Lower bounds from smaller clusters, for a negative biexciton with hole mass 10 and electron masses 10, 10 and 1 in a plane

Five point charges move in a continuous plane, with H = Σ pᵢ²/2mᵢ + Σᵢ<ⱼ qᵢqⱼ/rᵢⱼ and ħ = 1. Particles 1 to 5 have charges +1, +1, −1, −1, −1 and masses 10, 10, 10, 10, 1. E is the bottom of the spectrum, at zero total momentum, with identical particles symmetric in space. Labels such as 13 name groups of particles. Bound E by splitting H.

Bounds are rounded outwards (lower ones down, upper ones up). Gaps, and percentages of them, come from the printed numbers.

If H is split into pieces, E is at least the sum of their ground energies. An attraction −g/r with kinetic energy νk²/2, where the momentum k is conjugate to the separation, has the ground energy −2g²/ν. An isolated pair has ν = 1/mᵢ + 1/mⱼ:
attracting pairs | g | ν | energy alone
13, 14, 23, 24 | 1 | 0.2 | −10
15, 25 | 1 | 1.1 | −20/11

Drop the repulsions (12, 34, 35, 45) and divide each particle's kinetic energy equally among its attractions. Rounded down, the pairs get ν₁₃ = ν₁₄ = ν₂₃ = ν₂₄ = 1/12; ν₁₅ = ν₂₅ = 8/15, so E ≥ −2[4 × 1/(1/12) + 2 × 1/(8/15)] = −103.500. Better, particle 1 gives 0.5 to 13 and 0.5 to 14; 2 gives 0.5 to 23 and 0.5 to 24; 3 gives 0.5 to 13 and 0.5 to 23; 4 gives 0.5 to 14 and 0.5 to 24; 5 gives 0.5 to 15 and 0.5 to 25. Then ν₁₃ = ν₁₄ = ν₂₃ = ν₂₄ = 0.1; ν₁₅ = ν₂₅ = 0.5, and E ≥ −2[4 × 1/0.1 + 2 × 1/0.5] = −88.000.

At zero total momentum p₁ can be eliminated, and any combination Σcₙpₙ with cⱼ − cᵢ = 1 (and c₁ = 0) is conjugate to the separation of i and j. A semidefinite program picks
k₁₃ = 0.584p₂ + p₃ + 0.413p₄ + 0.45p₅, ν₁₃ = 0.145
k₁₄ = 0.584p₂ + 0.413p₃ + p₄ + 0.45p₅, ν₁₄ = 0.145
k₁₅ = 0.042p₂ + 0.032p₃ + 0.032p₄ + p₅, ν₁₅ = 0.539
k₂₃ = −0.584p₂ + 0.416p₃ − 0.171p₄ − 0.134p₅, ν₂₃ = 0.145
k₂₄ = −0.584p₂ − 0.171p₃ + 0.416p₄ − 0.134p₅, ν₂₄ = 0.145
k₂₅ = −0.042p₂ − 0.01p₃ − 0.01p₄ + 0.958p₅, ν₂₅ = 0.539
To three decimals, Σνk² is 0.2p₂² + 0.2p₃² + 0.2p₄² + 1.098p₅² + 0.2p₂·p₃ + 0.2p₂·p₄ + 0.2p₂·p₅ + 0.199p₃·p₄ + 0.199p₃·p₅ + 0.199p₄·p₅, and twice the kinetic energy is 0.2p₂² + 0.2p₃² + 0.2p₄² + 1.1p₅² + 0.2p₂·p₃ + 0.2p₂·p₄ + 0.2p₂·p₅ + 0.2p₃·p₄ + 0.2p₃·p₅ + 0.2p₄·p₅. Unrounded, the latter minus the former is positive semidefinite. So E ≥ −2[4 × 1/0.145 + 2 × 1/0.539] ≥ −62.594.

A triple can also keep part of a repulsion. Each takes a positive part of the kinetic form, which fixes its three ν (rounded here, with their shares of the isolated values; the rest of each is spent in triples that lack that pair). Its energy is at least inf (hφ)/φ for its Hamiltonian h and any φ > 0 (Barta). Here log φ is a polynomial of 255 terms in compactified distances, and Bernstein expansions verify the infimum. With optimized shares:
134 (and likewise 234): potential −0.42/r₁₃ − 0.42/r₁₄ + 0.5/r₃₄, with ν₁₃ = 0.07638 (38%), ν₁₄ = 0.07638 (38%), ν₃₄ = 0.01264 (6.3%). Its pair 13 alone would have −4.619, and the triple is above −5.0952.
135 (and likewise 145, 235, 245): potential −0.15/r₁₃ − 0.5/r₁₅ + 0.5/r₃₅, with ν₁₃ = 0.02789 (14%), ν₁₅ = 0.30983 (28%), ν₃₅ = 0.17073 (16%). Its pair 15 alone would have −1.614, and the triple is above −1.6385.
123 (and likewise 124): potential −0.43/r₁₃ − 0.43/r₂₃ + 0.5/r₁₂, with ν₁₃ = 0.07918 (40%), ν₂₃ = 0.07918 (40%), ν₁₂ = 0.01239 (6.2%). Its pair 13 alone would have −4.670, and the triple is above −5.2365.
No attraction goes to 125. So E ≥ −2 × 5.0952 − 4 × 1.6385 − 2 × 5.2365 ≥ −27.218.

From above, 300 correlated Gaussians give E ≤ −21.928, in ball arithmetic. Relative to that energy:
pieces | E ≥ | gap | seconds
pairs, equal shares | −103.500 | 372% | –
pairs, tuned shares | −88.000 | 301% | –
pairs, mixed momenta | −62.594 | 185% | 0.04
triples | −27.218 | 24% | 110
Thus −27.218 ≤ E ≤ −21.928, from the row for triples. Triples close 87% of the gap that pairs leave.

The rest is uncertified. The triples' own trial energies add up to −26.983, so up to about 4.4% of their gap comes from bounding them, and the rest from the splitting. With the repulsions dropped, the best triples would give about −59.8. In the Gaussian state the repulsion is 8.58 (12), 8.58 (34) and 0.0534 (35, 45), or 42% of the pairs' gap of 40.666. Each triple's mean in that state exceeds its bound. The last column is the loss, relative to |E|, of the best splitting without that triple and its copies.
triple | mean | excess, over all copies | loss without it
134 (×2) | −4.1369 | 1.9166 | 45%
135 (×4) | −1.2660 | 1.4900 | 22%
123 (×2) | −4.2955 | 1.8820 | 45%

The relaxations' optimal ⟨1/r⟩, beside the Gaussian state's:
pairs | coupling | pairs' optimum | triples' optimum | Gaussians
12 | +1 | dropped | 6.5 | 8.58
13, 14, 23, 24 | −1 | 27.6 | 16 | 15.3
15, 25 | −1 | 7.42 | 2.2 | 0.0267
34 | +1 | dropped | 6.4 | 8.58
35, 45 | +1 | dropped | 0.51 | 0.0267